Local energies for the spin-1/2 XXZ model on a square with a triangular roof

The bonds ⟨ij⟩ are 1–2, 1–4, 1–5, 2–3, 2–5, 3–4. H = Σ J [Δ SᵢᶻSⱼᶻ − SᵢˣSⱼˣ − SᵢʸSⱼʸ], in the sector whose total Sᶻ is N below its maximum. Enclose the lowest eigenvalue E₀ for
  (a) N = 2; J = 4; Δ = 1
  (b) N = 2; J = 4; Δ = 2
  (c) N = 2; J = 16 on 1–2, 1–5, 2–5 and 4 elsewhere; Δ = 1

Bounds are rounded outwards (lower ones down, upper ones up). Percentages come from the rounded numbers as printed.

(a) No off-diagonal element is positive, so by Perron–Frobenius some ground state is nonnegative and has every symmetry. Up to the site permutation (1 2)(3 4), the amplitudes (with their weights) are ψ₁ on ↓↓↑↑↑ (1), ψ₂ on ↓↑↓↑↑ (2), ψ₃ on ↓↑↑↓↑ (2), ψ₄ on ↓↑↑↑↓ (2), ψ₅ on ↑↑↓↓↑ (1), ψ₆ on ↑↑↓↑↓ (2). The weight w counts the configurations that share an amplitude. H is symmetric for the squared norm Σ wψ², and ⟨H⟩ = Σ wψ(Hψ)/Σ wψ². On the amplitudes, H acts as
  (Hψ)₁ = −2ψ₁ − 4ψ₂ − 4ψ₄
  (Hψ)₂ = −2ψ₁ − 4ψ₂ − 4ψ₃ − 2ψ₅ − 2ψ₆
  (Hψ)₃ = −4ψ₂ − 2ψ₆
  (Hψ)₄ = −2ψ₁ − 2ψ₄ − 2ψ₆
  (Hψ)₅ = −4ψ₂ + 2ψ₅
  (Hψ)₆ = −2ψ₂ − 2ψ₃ − 2ψ₄ − 4ψ₆
The row sums are −10, −14, −6, −6, −2, −10, so E₀ ≥ −14 (Gershgorin).

For any positive ψ, the lowest level is a weighted average of the entry-by-entry ratios Hψ/ψ, as the overlap of ψ with that nonnegative ground state shows. So the least ratio is a lower bound (Barta), while ⟨H⟩ is an upper bound. ψ = (2, 3, 2, 1, 1, 2) gives Hψ = (−20, −30, −16, −10, −10, −20), with ratios −10, −10, −8, −10, −10, −10. The least gives E₀ ≥ −10, and ⟨H⟩ = (−40 − 180 − 64 − 20 − 10 − 80)/(4 + 18 + 8 + 2 + 1 + 8) = −394/41 ≤ −9.6097.

ψ = (15, 20, 11, 8, 7, 14) gives Hψ = (−142, −196, −108, −74, −66, −134), with ratios of about −9.47, −9.8, −9.82, −9.25, −9.43, −9.57. The least gives E₀ ≥ −108/11 ≥ −9.8182, and ⟨H⟩ = (−2130 − 7840 − 2376 − 1184 − 462 − 3752)/(225 + 800 + 242 + 128 + 49 + 392) = −4436/459 ≤ −9.6644.

ψ = (59, 83, 46, 30, 29, 56) gives Hψ = (−570, −804, −444, −290, −274, −542), with ratios of about −9.66, −9.69, −9.65, −9.67, −9.45, −9.68. The least gives E₀ ≥ −804/83 ≥ −9.6868, and ⟨H⟩ = (−33630 − 133464 − 40848 − 17400 − 7946 − 60704)/(3481 + 13778 + 4232 + 1800 + 841 + 6272) ≤ −9.6695.

Hence −9.6868 ≤ E₀ ≤ −9.6695, a gap of 0.31% of the trial energy's depth below the best unsymmetrized configuration (at −4). Numerically (uncertified) E₀ ≈ −9.6696, so the lower bound has over 99% of the slack.

(b) Now
  (Hψ)₁ = −4ψ₁ − 4ψ₂ − 4ψ₄
  (Hψ)₂ = −2ψ₁ − 8ψ₂ − 4ψ₃ − 2ψ₅ − 2ψ₆
  (Hψ)₃ = −4ψ₂ − 2ψ₆
  (Hψ)₄ = −2ψ₁ − 2ψ₄ − 2ψ₆
  (Hψ)₅ = −4ψ₂ + 4ψ₅
  (Hψ)₆ = −2ψ₂ − 2ψ₃ − 2ψ₄ − 6ψ₆
The row sums are −12, −18, −6, −6, 0, −12, so E₀ ≥ −18.

ψ = (3, 4, 2, 1, 1, 2) gives Hψ = (−32, −52, −20, −12, −12, −26), with ratios of about −10.67, −13, −10, −12, −12, −13. The least gives E₀ ≥ −13, and ⟨H⟩ = (−96 − 416 − 80 − 24 − 12 − 104)/(9 + 32 + 8 + 2 + 1 + 8) = −61/5 = −12.2.

ψ = (10, 17, 7, 4, 5, 9) gives Hψ = (−124, −212, −86, −46, −48, −110), with ratios of about −12.4, −12.47, −12.29, −11.5, −9.6, −12.22. The least gives E₀ ≥ −212/17 ≥ −12.4706, and ⟨H⟩ = (−1240 − 7208 − 1204 − 368 − 240 − 1980)/(100 + 578 + 98 + 32 + 25 + 162) = −2448/199 ≤ −12.3015.

ψ = (40, 68, 28, 15, 17, 35) gives Hψ = (−492, −840, −342, −180, −204, −432), with ratios of about −12.3, −12.35, −12.21, −12, −12, −12.34. The least gives E₀ ≥ −210/17 ≥ −12.3530, and ⟨H⟩ = (−19680 − 114240 − 19152 − 5400 − 3468 − 30240)/(1600 + 9248 + 1568 + 450 + 289 + 2450) ≤ −12.3152.

Hence −12.3530 ≤ E₀ ≤ −12.3152, a gap of 0.88% of the trial energy's depth below the best unsymmetrized configuration (at −8). Numerically E₀ ≈ −12.3158, so the lower bound has 98% of the slack.

(c) Now
  (Hψ)₁ = −5ψ₁ − 4ψ₂ − 16ψ₄
  (Hψ)₂ = −2ψ₁ − 7ψ₂ − 10ψ₃ − 2ψ₅ − 8ψ₆
  (Hψ)₃ = −10ψ₂ − 3ψ₃ − 8ψ₆
  (Hψ)₄ = −8ψ₁ − 11ψ₄ − 2ψ₆
  (Hψ)₅ = −4ψ₂ + 11ψ₅
  (Hψ)₆ = −8ψ₂ − 8ψ₃ − 2ψ₄ − 7ψ₆
The row sums are −25, −29, −21, −21, 7, −25, so E₀ ≥ −29.

ψ = (5, 6, 5, 4, 1, 6) gives Hψ = (−113, −152, −123, −96, −13, −138), with ratios of about −22.6, −25.33, −24.6, −24, −13, −23. The least gives E₀ ≥ −76/3 ≥ −25.3334, and ⟨H⟩ = (−565 − 1824 − 1230 − 768 − 13 − 1656)/(25 + 72 + 50 + 32 + 1 + 72) = −1514/63 ≤ −24.0317.

ψ = (11, 17, 14, 9, 2, 16) gives Hψ = (−267, −413, −340, −219, −46, −378), with ratios of about −24.27, −24.29, −24.29, −24.33, −23, −23.625. The least gives E₀ ≥ −73/3 ≥ −24.3334, and ⟨H⟩ = (−2937 − 14042 − 9520 − 3942 − 92 − 12096)/(121 + 578 + 392 + 162 + 4 + 512) ≤ −24.0977.

ψ = (56, 84, 69, 46, 10, 77) gives Hψ = (−1352, −2026, −1663, −1108, −226, −1855), with ratios of about −24.14, −24.12, −24.10, −24.09, −22.6, −24.09. The least gives E₀ ≥ −169/7 ≥ −24.1429, and ⟨H⟩ = (−75712 − 340368 − 229494 − 101936 − 2260 − 285670)/(3136 + 14112 + 9522 + 4232 + 100 + 11858) ≤ −24.1024.

Hence −24.1429 ≤ E₀ ≤ −24.1024, a gap of 0.24% of the trial energy's depth below the best unsymmetrized configuration (at −7). Numerically E₀ ≈ −24.1026, so the lower bound has over 99% of the slack.